Delsarte–Yudin and Cohn–Woo three-point bounds for 28 particles on the sphere S⁵ with the logarithmic repulsion −ln r

N = 28 classical particles lie on the unit sphere in ℝ⁶, and r is the chord between two. The energy E sums −ln r over all 378 pairs, and E₀ is its minimum.

Bounds are rounded outwards (lower ones down, upper ones up). The percentages that pairs and triples leave or close come from the printed bounds, and shares of the slack are rounded so that they add up.

With t = x·y = 1 − r²/2, a pair has f(t) = −½ ln(2 − 2t). The zonal polynomials of S⁵ are P₁ = t, P₂ = (6t² − 1)/5, P₃ = (8t³ − 3t)/5, P₄ = (80t⁴ − 48t² + 3)/35, P₅ = (24t⁵ − 20t³ + 3t)/7, … By the addition theorem, each structure factor S_k = 1 + (1/14) Σ_pairs P_k(t) is a sum of squares. For h = Σ c_k P_k,
E = 392 c₀ − 14 h(1) + Σ_pairs (f − h) + 14 Σ_(k≥1) c_k S_k,
so E₀ ≥ 392 c₀ − 14 h(1) if h ≤ f and c₁, c₂, … ≥ 0.

Where should h touch f? The uniform moments are ⟨t^j⟩ = 0, 1/6, 0, 1/16, 0, … If S₁ to S_m vanished, a particle's 27 partners would have Σ t^j = 28⟨t^j⟩ − 1 = −1, 11/3, −1, 3/4, −1, … up to j = m. Rule m, the Gauss or Radau quadrature for these sums, puts w partners at each root t of a polynomial. As f's derivatives are nonnegative, its Hermite interpolant there is an h ≤ f. Each has c_k ≥ 0, and proves E₀ ≥ 14 Σ w f. The last column is the rule's own 1 + Σ w P_(m+1)(t), which no real configuration can make negative. All entries are calculated from the unrounded t and w.
m | polynomial | t (w) | f(t) | lower bound | S_(m+1)
1 | 27t + 1 | −1/27 (27) | −0.3648 | −137.9 | −4.4
2 | (t + 1)(39t − 4) | −1 (3.42), 4/39 (23.58) | −0.6931, −0.2925 | −129.73 | −3.8
3 | 63t² + 15t − 8 | −0.495 (10.55), 0.257 (16.45) | −0.5476, −0.1983 | −126.552 | −0.11
4 | (t + 1)(32t² + 7t − 4) | −1 (0.11), −0.479 (10.67), 0.261 (16.22) | −0.6931, −0.5424, −0.1955 | −126.5139 | 2.2
At m = 5, 8t³ + 120t² + 27t − 15 has a root outside (−1, 1). Rule 4 has S₆ = 2.0, S₇ = −0.080, S₈ = 0.75, S₉ = 1.3, S₁₀ = 1.2. Imposing S_k ≥ 0 up to k = 18 gives −126.5127.

For an explicit h of degree 4, round the nodes to −1, −0.5, −0.5, 0.25, 0.25 (doubled where h is tangent). Calculated unrounded and shown to 6 decimals, f's divided differences are
order 0: −0.693147, −0.549306, −0.549306, −0.202733, −0.202733
order 1: 0.287682, 0.333333, 0.462098, 0.666667
order 2: 0.091303, 0.171686, 0.272758
order 3: 0.064307, 0.134762
order 4: 0.056364
h = −0.693147 + 0.287682(t + 1) + 0.091303(t + 1)(t + 0.5) + 0.064307(t + 1)(t + 0.5)² + 0.056364(t + 1)(t + 0.5)²(t − 0.25)
= −0.34726 + 0.501497t + 0.26219t² + 0.162944t³ + 0.056364t⁴
= −0.300039 + 0.562601 P₁ + 0.246674 P₂ + 0.10184 P₃ + 0.024659 P₄.
Here f − h = (t + 1)(t + 0.5)²(t − 0.25)² f⁽⁵⁾(ξ)/120 ≥ 0, h(1) = 0.635735 and E₀ ≥ −126.516.

Could real particles follow rule 4? Call its shells A, B, C. The polynomials ℓ_a = Σ ℓ_ak P_k that are 1 on shell a and 0 on the others are 0.0635 + 0.3333 P₁ + 1.2698 P₂, 0.2441 − 1.9188 P₁ − 2.1629 P₂, 0.6924 + 1.5855 P₁ + 0.893 P₂. Sums of their products would be uniform averages, so a pair in shell c, at t, would carry 28 Σ ℓ_ak ℓ_bk P_k(t)/n_k − ℓ_a(1)δ_bc − ℓ_b(1)δ_ac triangles with the other sides a and b, where n_k = 1, 6, 20 counts harmonics. The table uses the unrounded t and ℓ, and takes each triangle on one of its sides.
ab on c | Gram determinant | count
AA on A | −4 | −1.481
AB on A | −2.189 | 3.411
AC on A | −0.547 | −2.819
BB on A | −0.92 | −8.964
BC on A | −0.048 | 16.225
CC on A | −0.272 | 2.811
BB on B | 0.09 | 1.602
BC on B | 0.592 | 8.163
CC on B | 0.569 | 7.885
CC on C | 0.832 | 10.009
The count is negative for AA on A, AC on A and BB on A. The count is positive, although a negative determinant forbids the triangle, for AB on A, BC on A and CC on A.

For three distinct particles x, y, z let u = x·y, v = x·z, p = y·z − uv and q = (1 − u²)(1 − v²). The zonal polynomials of the azimuths about x become Q₀ = 1, Q₁ = p, Q₂ = (5p² − q)/4, Q₃ = (7p³ − 3pq)/4, Q₄ = (21p⁴ − 14p²q + q²)/8, Q₅ = (33p⁵ − 30p³q + 5pq²)/8, … Averaged over triples, M_k[i, j] = 26⟨u^i v^j Q_k⟩ + ⟨u^(i+j) (1 − u²)^k⟩ is positive semidefinite, by the same addition theorem, and the Gram determinant requires q ≥ p². A semidefinite program adds this up to total degree D, and interval arithmetic verifies its bound.
D | moments | nearest shells t (w) with w > 0.06, uncertified | lower bound | seconds
8 | 40 | −0.72 (0.8), −0.46 (10.1), 0.26 (15.8), 0.34 (0.3) | −126.5037 | 0.1
10 | 66 | −0.68 (1), −0.46 (9.6), −0.03 (0.5), 0.26 (15.8) | −126.4966 | 0.3
12 | 101 | −0.7 (0.4), −0.52 (7.5), −0.36 (2.9), 0.13 (1.4), 0.27 (14.8) | −126.4931 | 0.8
14 | 146 | …, −0.55 (4.6), −0.43 (5.7), −0.13 (0.5), 0.23 (7.6), 0.29 (8.4) | −126.4919 | 3.1
16 | 203 | …, −0.47 (7.3), −0.29 (1.3), 0.11 (0.4), 0.25 (12.5), 0.31 (3.2) | −126.4911 | 22

The best of 1000 numerical descents has, numerically, 5 kinds of site (10 + 10 + 5 + 2 + 1), with t from −0.736 to 0.460. Its verified energy gives −126.4911 ≤ E₀ ≤ −126.4288. Random positions average −110.25, so the correlation energy (the amount that the upper bound saves) is 16.18. Pairs alone leave 0.52% of the correlation energy. Triples close 10.7% of that at D = 8, 19.2% at D = 10, 23.4% at D = 12, 24.8% at D = 14 and 25.7% at D = 16, leaving 0.39%.

At D = 10 the gain over pairs (uncertified) falls to 90% without M₀, 14% without M₁, 31% without M₂ and 26% without M₃. It stays above 95% without any one of q ≥ p², M₄ and M₅. At D = 16, S₁ to S₈ are 0, 0, 0, 0.0082, 2.3, 1.7, 0.17, 0.68 in the relaxed optimum (where 0 means under 10⁻⁴) and 0, 0.00081, 0.018, 0.030, 2.3, 1.7, 0.17, 0.75 in the trial. On the trial, the certificate's slack comes from M₃ (35%), penalized triangles (21%), M₂ (17%), M₀ (17%), M₁ (6%) and smaller terms (4%). No pair's slack can exceed the gap, so interval bounds on it show that a ground state has every r ≥ 0.33.